Two-electron density-matrix bounds for quartet BGe, (7e, 8o)

The bond length is set to 1.98 Å. H is the Coulomb Hamiltonian of 7 electrons in the 8 natural orbitals of a ⁴A₂ CASSCF/def2-TZVP solution, with 15 inner orbitals (8 a₁, 1 a₂, 3 b₁, 3 b₂) kept full. This finite model is defined by its integrals in double precision, and its lower bounds say nothing about the continuum.

Orbitals (C2v labels; main atomic weights):
1 (a₁): σ; Ge 4s 63%, B 2s 22%
2 (a₁): σ; Ge 4p 39%, B 2s 37%
3 (a₁): σ; B 2p 57%, B 2s 24%
4 (b₁), 5 (b₂): π; Ge 4p 55%, B 2p 44%
6 (b₁), 7 (b₂): π*; B 2p 55%, Ge 4p 44%
8 (a₁): σ*; Ge 4p 41%, B 2p 28%

The determinant Φ with occupations |22111000⟩ and unpaired spins up lies at −2099.9203 hartree. E is H's lowest quartet eigenvalue, in millihartree (mEh) from there, and −E will be called the correlation energy. How closely does each positivity condition bound E, and what does it forbid?

Energy bounds are rounded outwards (lower ones down, upper ones up). The gaps and percentages that follow come from the printed numbers, and are rounded down where marked ≥.

⟨H⟩ is linear in the one- and two-electron density matrices (the moments), so its minimum under conditions that every state obeys is a lower bound, here certified in interval arithmetic. The minimizing moments are called the optimum. With annihilators a, occupations n = a†a and their total N, ⟨B†B⟩ ≥ 0 for any linear combination B of monomials aa (D), a†a† (Q) or a†a (G). For aaa (T1) or a†aa (T2), the three-electron terms cancel in ⟨B†B + BB†⟩ ≥ 0. With S_z = S = 3/2, the sum rules are ⟨X(N↑ − 5)⟩ = ⟨X(N↓ − 2)⟩ = ⟨XS₊⟩ = 0 for X = 1 or a†a. They fix 10 ↑↑, 10 ↑↓ and 1 ↓↓ electron pairs, and 3, 18 and 15 hole pairs. The 876 distinct moments fill blocks of these sizes.
operators | A₁ | A₂ | B₁ | B₂
D, Q, ΔS_z = 0 | 24 | 8 | 16 | 16
D, Q, ΔS_z = ±1 | 8 | 4 | 8 | 8
G, ΔS_z = 0 | 48 | 16 | 32 | 32
G, ΔS_z = ±1 | 24 | 8 | 16 | 16
T1, ΔS_z = ±1/2 | 64 | 48 | 56 | 56
T1, ΔS_z = ±3/2 | 12 | 16 | 14 | 14
T2, ΔS_z = ±1/2 | 224 | 144 | 184 | 184
T2, ΔS_z = ±3/2 | 64 | 48 | 56 | 56

H couples Φ by V = 58 mEh to a function with occupations |21201100⟩ that lies Δ = 377 above it, so those two alone reach about Δ/2 − √(V² + Δ²/4) = −8.7. Full CI (352 ⁴A₂ functions) gives a state Ψ with the leading weights |22111000⟩ 0.908, |21201100⟩ 0.011, |21210010⟩ 0.011, |22100110⟩ 0.010, |20111200⟩ 0.0055, |20111020⟩ 0.0055 and occupations 1.975, 1.916, 1.011, 0.978, 0.978, 0.056, 0.056, 0.029. Ψ proves E ≤ −67.455 and is numerically exact, so a lower bound's gap to that is its own slack. Among cheaper upper bounds, CISD (83 functions) gives −63.1, CISDT (220 functions) gives −66.01 and CISDTQ (330 functions) gives −67.436, with excitations counted by orbital occupations.

In the ladder, Pauli caps each spin orbital at one electron. An eigenvalue is the least value of a condition's mean square over B with coefficients of norm 1, and the last column has those below −10⁻⁵ of the next two conditions, at each optimum.
conditions | E ≥ | gap | gap over −E | seconds | eigenvalues
D | −2344 | 2276.545 | 3375% | 1.0 | Q −2.4, G −9.6
D+Pauli | −1527 | 1459.545 | 2164% | 0.7 | Q −0.90, G −3.8
DQ | −508 | 440.545 | 653% | 0.9 | G −1.2, T1 −0.38
DG | −83.63 | 16.175 | 24% | 0.9 | Q −0.021, T1 −0.024
DQG | −77.64 | 10.185 | 15% | 1.0 | T1 −0.018, T2 −0.018
DQG+T1 | −72.57 | 5.115 | 7.6% | 2.1 | T2 −0.0063
DQG+T2 | −67.903 | 0.448 | 0.66% | 13 | T1 −0.00025
DQG+T1+T2 | −67.890 | 0.435 | 0.64% | 14 | –

D alone lets orbital 2 [σ] hold 3.33 electrons, and Pauli closes 36% of the D gap.

The D+Pauli optimum violates Q, for example on orbitals 1, 2 [σ]. Take B₁ = a†₂↑a†₂↓ and B₂ = a†₁↑a†₁↓.
rounded mean of | Ψ | D+Pauli
B₁†B₁ = (1−n₂↑)(1−n₂↓) = 1 − n₂↑ − n₂↓ + n₂↑n₂↓ | 0.014 | 0.344
B₂†B₂ = (1−n₁↑)(1−n₁↓) = 1 − n₁↑ − n₁↓ + n₁↑n₁↓ | 0.003 | 0.108
B₁†B₂ = a₂↓a₂↑a†₁↑a†₁↓ = a†₁↑a†₁↓a₂↓a₂↑ | 0.005 | −1.043
In the last column the cross term's size exceeds the Cauchy–Schwarz limit √(0.344×0.108) = 0.193. For B = B₁ + B₂, ⟨B†B⟩ = 0.344 + 0.108 − 2×1.043 = −1.634, against 0.027 in Ψ. In all, Q closes 70% of the D+Pauli gap. Imposing this 2×2 block alone gives E ≥ −1455, or 7.1% of the gain from Q. All of Q on these 2 orbitals gives E ≥ −1384, or 14% of that gain.

The DQ optimum violates G, for example on orbitals 4 [π] and 6 [π*]. Take B₁ = a†₆↑a₄↓ and B₂ = a†₄↑a₆↓.
rounded mean of | Ψ | DQ
B₁†B₁ = n₄↓(1−n₆↑) = n₄↓ − n₄↓n₆↑ | 0.001 | −0.133
B₂†B₂ = (1−n₄↑)n₆↓ = n₆↓ − n₄↑n₆↓ | 0.000 | −0.159
B₁†B₂ = a†₄↓a₆↑a†₄↑a₆↓ = −a†₄↑a†₄↓a₆↓a₆↑ | 0.000 | 0.449
The last column's −0.159 for B₂ is already impossible, and the cross term makes it worse. For B = B₁ − B₂, ⟨B†B⟩ = −0.133 − 0.159 − 2×0.449 = −1.190, against 0.001 in Ψ. In all, G closes 98% of the DQ gap. Imposing this 2×2 block alone gives E ≥ −497, or 2.6% of the gain from G. All of G on these 2 orbitals gives E ≥ −493, or 3.5% of that gain.

The DG optimum violates Q, for example on orbitals 4, 5 [π] and 6, 7 [π*]. Take B₁ = a†₆↑a†₇↑ and B₂ = a†₄↑a†₅↑.
rounded mean of | Ψ | DG
B₁†B₁ = (1−n₆↑)(1−n₇↑) = 1 − n₆↑ − n₇↑ + n₆↑n₇↑ | 0.919 | 0.898
B₂†B₂ = (1−n₄↑)(1−n₅↑) = 1 − n₄↑ − n₅↑ + n₄↑n₅↑ | 0.012 | 0.008
B₁†B₂ = a₇↑a₆↑a†₄↑a†₅↑ = a†₄↑a†₅↑a₇↑a₆↑ | −0.100 | −0.112
In the last column the cross term's size exceeds the Cauchy–Schwarz limit √(0.898×0.008) = 0.085. For B = B₁ + 6B₂, ⟨B†B⟩ = 0.898 + 36×0.008 − 12×0.112 = −0.158, against 0.151 in Ψ. In all, Q closes 37% of the DG gap. Imposing this 2×2 block alone gives E ≥ −83.60, or 0.5% of the gain from Q. All of Q on these 4 orbitals gives E ≥ −83.53, or 1.7% of that gain.

The DQG optimum violates T1, for example on orbitals 1 [σ], 4, 5 [π] and 6, 7 [π*]. Take B₁ = a₅↑a₄↑a₁↓ and B₂ = a₇↑a₆↑a₁↓ (braces are anticommutators).
rounded mean of | Ψ | DQG
{B₁†, B₁} = n₁↓n₄↑n₅↑ + (1−n₁↓)(1−n₄↑)(1−n₅↑) = 1 − n₁↓ − n₄↑ − n₅↑ + n₁↓n₄↑ + n₁↓n₅↑ + n₄↑n₅↑ | 0.935 | 0.930
{B₂†, B₂} = n₁↓n₆↑n₇↑ + (1−n₁↓)(1−n₆↑)(1−n₇↑) | 0.017 | −0.001
{B₁†, B₂} = [n₁↓ + (1−n₁↓)]a†₄↑a†₅↑a₇↑a₆↑ = a†₄↑a†₅↑a₇↑a₆↑ | −0.100 | −0.109
The last column's −0.001 for B₂ is already impossible, and the cross term makes it worse. For B = B₁ + 6B₂, ⟨B†B + BB†⟩ = 0.930 − 36×0.001 − 12×0.109 = −0.414, against 0.347 in Ψ. In all, T1 closes 50% of the DQG gap. Imposing this 2×2 block alone gives E ≥ −77.44, or 3.9% of the gain from T1. All of T1 on these 5 orbitals gives E ≥ −77.42, or 4.3% of that gain.

The DQG optimum violates T2, for example on orbitals 1 [σ], 4, 5 [π] and 6, 7 [π*]. Take B₁ = a†₇↑a₄↑a₁↓ and B₂ = a†₅↑a₆↑a₁↓.
rounded mean of | Ψ | DQG
{B₁†, B₁} = n₁↓n₄↑(1−n₇↑) + (1−n₁↓)(1−n₄↑)n₇↑ = n₇↑ + n₁↓n₄↑ − n₁↓n₇↑ − n₄↑n₇↑ | 0.926 | 0.921
{B₂†, B₂} = n₁↓(1−n₅↑)n₆↑ + (1−n₁↓)n₅↑(1−n₆↑) | 0.021 | 0.007
{B₁†, B₂} = −[n₁↓ + (1−n₁↓)]a†₄↑a†₅↑a₇↑a₆↑ = −a†₄↑a†₅↑a₇↑a₆↑ | 0.100 | 0.109
In the last column the cross term's size exceeds the Cauchy–Schwarz limit √(0.921×0.007) = 0.080. For B = B₁ − 6B₂, ⟨B†B + BB†⟩ = 0.921 + 36×0.007 − 12×0.109 = −0.135, against 0.482 in Ψ. In all, T2 closes 96% of the DQG gap. Imposing this 2×2 block alone gives E ≥ −77.62, or 0.2% of the gain from T2. All of T2 on these 5 orbitals gives E ≥ −77.33, or 3.2% of that gain.

The DQG+T1 optimum violates T2, for example on orbitals 1, 2, 3 [σ]. Take B₁ = a†₃↑a₂↓a₁↓ and B₂ = a†₂↑a₂↓a₁↓.
rounded mean of | Ψ | DQG+T1
{B₁†, B₁} = n₁↓n₂↓(1−n₃↑) + (1−n₁↓)(1−n₂↓)n₃↑ = n₃↑ + n₁↓n₂↓ − n₁↓n₃↑ − n₂↓n₃↑ | 0.0067 | 0.0141
{B₂†, B₂} = n₁↓(1−n₂↑)n₂↓ + (1−n₁↓)n₂↑(1−n₂↓) | 0.0046 | 0.0009
{B₁†, B₂} = −[n₁↓n₂↓ − (1−n₁↓)(1−n₂↓)]a†₂↑a₃↑ = (1 − n₁↓ − n₂↓)a†₂↑a₃↑ | 0.0033 | 0.0066
In the last column the cross term's size exceeds the Cauchy–Schwarz limit √(0.0141×0.0009) = 0.0036. For B = B₁ − 2B₂, ⟨B†B + BB†⟩ = 0.0141 + 4×0.0009 − 4×0.0066 = −0.0087, against 0.0119 in Ψ. In all, T2 closes 91% of the DQG+T1 gap. Imposing this 2×2 block alone gives E ≥ −72.54, or 0.6% of the gain from T2. All of T2 on these 3 orbitals gives E ≥ −72.52, or 1.1% of that gain.

The optima's moments, here and above, are uncertified. In this selection, n with no arrow counts both spins, and S is an orbital's spin.
rounded mean of | Ψ | DQG+T1+T2 | DQG+T1 | DQG | DQ
n₁ | 1.975 | 1.974 | 1.969 | 1.960 | 1.261
n₂ | 1.916 | 1.914 | 1.895 | 1.878 | 1.160
n₃ | 1.011 | 1.012 | 1.008 | 1.013 | 0.829
n₄, n₅ | 0.978 | 0.978 | 0.978 | 0.981 | 0.961
n₆, n₇ | 0.056 | 0.057 | 0.070 | 0.075 | 0.731
n₈ | 0.029 | 0.030 | 0.033 | 0.039 | 0.367
a†₆↑a†₆↓a₂↓a₂↑ | −0.071 | −0.072 | −0.078 | −0.079 | −0.364
a†₈↑a†₈↓a₂↓a₂↑ | −0.044 | −0.044 | −0.048 | −0.050 | −0.111
a†₈↑a†₈↓a₁↓a₁↑ | −0.030 | −0.032 | −0.040 | −0.055 | 0.090
S₄·S₅ | 0.233 | 0.232 | 0.229 | 0.224 | 0.124
S₃·S₄ | 0.231 | 0.231 | 0.225 | 0.216 | 0.096

So −67.890 ≤ E ≤ −67.455. CISD provably holds at least 63.1/77.64 ≥ 81.2% of the correlation energy by DQG, and 63.1/67.890 ≥ 92.9% by DQG+T1+T2.